The curvature of the energy in N for hard-core bosons on a graph of six sites and ten bonds

The bonds ⟨ij⟩ are 1–2, 1–3, 1–4, 2–5, 2–6, 3–4, 3–5, 3–6, 4–5, 4–6. N bosons, at most one to a site, have H = Σ [V nᵢnⱼ − t(bᵢ†bⱼ + bⱼ†bᵢ)]. With E(N) the lowest eigenvalue, is G = E(N + 1) + E(N − 1) − 2E(N) positive?
  (a) N = 2; t = 3 on 1–2, 2–5, 2–6 and 1 elsewhere; V = 3 on 3–4 and 4 elsewhere
  (b) N = 2; t = 2; V = 1

Bounds are rounded outwards (lower ones down, upper ones up). Percentages come from the rounded numbers as printed.

(a) Take N = 1. No off-diagonal element is positive, so by Perron–Frobenius some ground state is nonnegative and has every symmetry. Up to the site permutations (1 5 6), (1 5) and (3 4), the amplitudes (with their weights) are ψ₁ on 100000 (3), ψ₂ on 010000 (1), ψ₃ on 001000 (2). The weight w counts the configurations that share an amplitude. H is symmetric for the squared norm Σ wψ², and ⟨H⟩ = Σ wψ(Hψ)/Σ wψ². On the amplitudes, H acts as
  (Hψ)₁ = −3ψ₂ − 2ψ₃
  (Hψ)₂ = −9ψ₁
  (Hψ)₃ = −3ψ₁ − ψ₃
For any positive ψ, the lowest level is a weighted average of the entry-by-entry ratios Hψ/ψ, as the overlap of ψ with that nonnegative ground state shows. So the least ratio is a lower bound (Barta), while ⟨H⟩ is an upper bound. ψ = (13, 20, 8) gives Hψ = (−76, −117, −47), with ratios of about −5.85, −5.85, −5.875. The least gives E(1) ≥ −47/8 = −5.875, and ⟨H⟩ = (−2964 − 2340 − 752)/(507 + 400 + 128) = −6056/1035 ≤ −5.8512.

Take N = 2. The amplitudes (with their weights) are ψ₁ on 110000 (3), ψ₂ on 101000 (6), ψ₃ on 100010 (3), ψ₄ on 011000 (2), ψ₅ on 001100 (1). Now
  (Hψ)₁ = 4ψ₁ − 6ψ₃ − 2ψ₄
  (Hψ)₂ = 3ψ₂ − 2ψ₃ − 3ψ₄ − ψ₅
  (Hψ)₃ = −6ψ₁ − 4ψ₂
  (Hψ)₄ = −3ψ₁ − 9ψ₂ − ψ₄
  (Hψ)₅ = −6ψ₂ + 3ψ₅
ψ = (14, 11, 18, 23, 7) gives Hψ = (−98, −79, −128, −164, −45), with ratios of about −7, −7.18, −7.11, −7.13, −6.43. The least gives E(2) ≥ −79/11 ≥ −7.1819, and ⟨H⟩ = (−4116 − 5214 − 6912 − 7544 − 315)/(588 + 726 + 972 + 1058 + 49) ≤ −7.1031.

Take N = 3. The amplitudes (with their weights) are ψ₁ on 111000 (6), ψ₂ on 110010 (3), ψ₃ on 101100 (3), ψ₄ on 101010 (6), ψ₅ on 100011 (1), ψ₆ on 011100 (1). Now
  (Hψ)₁ = 7ψ₁ − 2ψ₂ − 6ψ₄ − ψ₆
  (Hψ)₂ = −4ψ₁ + 8ψ₂ − 3ψ₅
  (Hψ)₃ = 11ψ₃ − 4ψ₄ − 3ψ₆
  (Hψ)₄ = −6ψ₁ − 2ψ₃ + 7ψ₄ − ψ₅
  (Hψ)₅ = −9ψ₂ − 6ψ₄
  (Hψ)₆ = −6ψ₁ − 9ψ₃ + 3ψ₆
ψ = (8, 12, 5, 9, 38, 13) gives Hψ = (−35, −50, −20, −33, −162, −54), with ratios of about −4.375, −4.17, −4, −3.67, −4.26, −4.15. The least gives E(3) ≥ −35/8 = −4.375, and ⟨H⟩ = (−1680 − 1800 − 300 − 1782 − 6156 − 702)/(384 + 432 + 75 + 486 + 1444 + 169) = −54/13 ≤ −4.1538.

Hence G ≥ −4.375 − 5.875 − 2·(−7.1031) = 3.9562 and G ≤ −4.1538 − 5.8512 − 2·(−7.1819) = 4.3588, a range of 9.6% of the uncertified numerical value 4.199. So G > 0, and at any chemical potential μ strictly between −1.2281 and 2.7281, E − μN is lower at N = 2 than at 1 or 3.

(b) Take N = 1. Up to the site permutations (1 5 6), (1 5) and (3 4), the amplitudes (with their weights) are ψ₁ on 100000 (3), ψ₂ on 010000 (1), ψ₃ on 001000 (2). Now
  (Hψ)₁ = −2ψ₂ − 4ψ₃
  (Hψ)₂ = −6ψ₁
  (Hψ)₃ = −6ψ₁ − 2ψ₃
ψ = (20, 18, 25) gives Hψ = (−136, −120, −170), with ratios of about −6.8, −6.67, −6.8. The least gives E(1) ≥ −34/5 = −6.8, and ⟨H⟩ = (−8160 − 2160 − 8500)/(1200 + 324 + 1250) = −9410/1387 ≤ −6.7844.

Take N = 2. The amplitudes (with their weights) are ψ₁ on 110000 (3), ψ₂ on 101000 (6), ψ₃ on 100010 (3), ψ₄ on 011000 (2), ψ₅ on 001100 (1). Now
  (Hψ)₁ = ψ₁ − 4ψ₃ − 4ψ₄
  (Hψ)₂ = −ψ₂ − 4ψ₃ − 2ψ₄ − 2ψ₅
  (Hψ)₃ = −4ψ₁ − 8ψ₂
  (Hψ)₄ = −6ψ₁ − 6ψ₂ − 2ψ₄
  (Hψ)₅ = −12ψ₂ + ψ₅
ψ = (15, 17, 19, 23, 18) gives Hψ = (−153, −175, −196, −238, −186), with ratios of about −10.2, −10.29, −10.32, −10.35, −10.33. The least gives E(2) ≥ −238/23 ≥ −10.3479, and ⟨H⟩ = (−6885 − 17850 − 11172 − 10948 − 3348)/(675 + 1734 + 1083 + 1058 + 324) ≤ −10.3001.

Take N = 3. The amplitudes (with their weights) are ψ₁ on 111000 (6), ψ₂ on 110010 (3), ψ₃ on 101100 (3), ψ₄ on 101010 (6), ψ₅ on 100011 (1), ψ₆ on 011100 (1). Now
  (Hψ)₁ = −4ψ₂ − 4ψ₄ − 2ψ₆
  (Hψ)₂ = −8ψ₁ + 2ψ₂ − 2ψ₅
  (Hψ)₃ = 3ψ₃ − 8ψ₄ − 2ψ₆
  (Hψ)₄ = −4ψ₁ − 4ψ₃ − 2ψ₅
  (Hψ)₅ = −6ψ₂ − 12ψ₄
  (Hψ)₆ = −12ψ₁ − 6ψ₃ + ψ₆
ψ = (21, 19, 17, 21, 35, 31) gives Hψ = (−222, −200, −179, −222, −366, −323), with ratios of about −10.57, −10.53, −10.53, −10.57, −10.46, −10.42. The least gives E(3) ≥ −74/7 ≥ −10.5715, and ⟨H⟩ = (−27972 − 11400 − 9129 − 27972 − 12810 − 10013)/(2646 + 1083 + 867 + 2646 + 1225 + 961) ≤ −10.5320.

Hence G ≥ −10.5715 − 6.8 − 2·(−10.3001) = 3.2287 and G ≤ −10.532 − 6.7844 − 2·(−10.3479) = 3.3794, a range of 4.6% of the numerical value 3.284. So G > 0, and at any chemical potential μ strictly between −3.5001 and −0.2714, E − μN is lower at N = 2 than at 1 or 3.